Extended Bose–Hubbard model on the plane of coupled ladders at filling 1/2

Each site of the infinite plane of coupled ladders (a square lattice whose horizontal bonds are, column by column, rungs and links) holds any number of bosons, n = b†b. A site has 2 leg bonds, 1 rung bond and 1 link bond.
H = −Σ_leg K_ij − ¼ Σ_rung K_ij − ¼ Σ_link K_ij + Σ_leg n_i n_j + ¼ Σ_rung n_i n_j + ¼ Σ_link n_i n_j + Σ u_i, with K_ij = b_i†b_j + h.c. and u = 3n(n − 1).
Bound e, the lowest energy per site at mean density ⟨n⟩ = 1/2.

Bounds and percentage ranges are rounded outwards (lower ends down, upper ends up). Gaps and other percentages come from the printed numbers.

Anderson's bound writes H as a sum of overlapping cluster Hamiltonians h, each at least its lowest level. Single bonds need no chemical potential here. Each h conserves N = Σ n, so small N can be diagonalized (levels at or near the minimum are rounded down, to certified floors). For the tail of large N, h is bounded by a sum of one-site floors, since ±K_ij ≤ n_i + n_j, and n_i n_j ≥ 0.
A leg bond has h = −K₁₂ + n₁n₂ + 0.4(u₁ + u₂). On |1, 1⟩, |2, 0⟩ (symmetrized) it is [1, −2; −2, 2.4]. For N = 0…2 the lowest levels are 0, −1.0001, −0.419. For whole n the floor is 1.2n² − 2.2n ≥ n − 2 on each end, so h ≥ N − 4, which is at least −1 from N = 3 on.
A rung bond has 1/4 times the h of a leg bond.
A link bond has 1/4 times the h of a leg bond.
So e ≥ −1.0001 + 1/2 × (−0.2501) + 1/2 × (−0.2501) ≥ −1.251.

For the star of bonds around a site, let h be 0.59u + 0.03n at the centre, plus the mean of 0.33u + 0.05n − K + n n_centre over its 2 leg neighbours, plus 0.04u − 0.02n − 0.125K + 0.125n n_centre for its rung neighbour, plus 0.04u − 0.02n − 0.125K + 0.125n n_centre for its link neighbour. For N = 0…5 the lowest levels are 0, −0.703, −0.7925, −0.7916, −0.72, −0.517, and none is below −0.238 from there to N = 10. For whole n the floor is 1.77n² − 2.99n ≥ 0.6n − 1.82 on the centre, 0.495n² − 0.97n ≥ 0.6n − 1.16 on each of 2 tips, 0.12n² − 0.265n ≥ 0.6n − 1.54 on one tip and 0.12n² − 0.265n ≥ 0.6n − 1.54 on one tip, so h ≥ 0.6N − 7.22, which is at least −0.62 from N = 11 on. The stars add up to H with u replaced by u + 0.04n, so e ≥ −0.02 − 0.7925 ≥ −0.813.

Trial states bound e from above. The best Gutzwiller product of one-site states that was found has probabilities P(0), P(1), … ≈ 0.530, 0.440, 0.029, 0.001, <0.001, … with |⟨b⟩| = 0.65. From its unrounded amplitudes, on-site energy 0.1844, neighbours' interaction 0.3125 and hopping −1.0566 give e ≤ −0.559. Products of clusters of 2 sites, holding 1/2 of the leg bonds, give −0.615. Those of 4 sites, holding 3/4 of the leg bonds, give −0.648.

In the table, a cluster's bonds first have equal weights within a class, each with its share of its ends. Then each u, n, K_ij and n_i n_j gets its own weight. The chemical potential is optimized for every entry. Sectors up to the listed N are certified one by one, on symmetric states, which hold the lowest level by Perron–Frobenius. A double star is a bond and every bond that touches it. 'With all neighbours' adds every adjacent site, and all bonds among them. An asterisk means that the tail's floor is reached, so a higher N could do better. Gaps from the reweighted bounds to −0.648 are relative to T = 1.05, the size of the hopping energy in the cluster product.
clusters | sites | N ≤ | states in the largest sector | e ≥ (equal) | e ≥ (reweighted) | gap | seconds
bonds | 2, 2, 2 | 24 | 13 | −1.251 | −1.251 | 57% | 0.2
4-rings | 4, 4 | 6 | 24 | −1.008 | −1.008 | 34% | 0.06
stars | 5 | 11 | 784 | −0.827 | −0.812 | 16% | 1
two 4-rings on one bond | 6, 6, 6 | 11 | 2184 | −0.863 | −0.804 | 15% | 3
double stars | 8, 8, 8 | 14 | 58200 | −0.812* | −0.773* | 12% | 29
bonds with all neighbours | 8, 8, 8 | 14 | 58200 | −0.824 | −0.771* | 12% | 32

For the bonds with all neighbours, leaving the weights of n, of u or of the bonds unoptimized gives −0.773, −0.793 or −0.816. With all weights free, also making equivalent sites agree on every P(n) up to n = 4 gives −0.766. Thus −0.766 ≤ e ≤ −0.648, and the Gutzwiller bound is too high by 8.4% to 20% of T.

With the hopping scaled by s, using reweighted two 4-rings on one bond:
s | e ≥ | Gutzwiller e ≤ | its largest |⟨b⟩|
1/4 | −0.074 | 0.001 | 0
1/2 | −0.276 | −0.067 | 0.60
3/4 | −0.530 | −0.303 | 0.63
5/4 | −1.088 | −0.829 | 0.66
3/2 | −1.378 | −1.109 | 0.67
2 | −1.970 | −1.685 | 0.68
As e is concave in s, the true hopping energy at s = 1 is at least (−1.97 + 0.648)/1 = −1.322 and at most (−0.648 + 0.074)/0.75 < −0.765.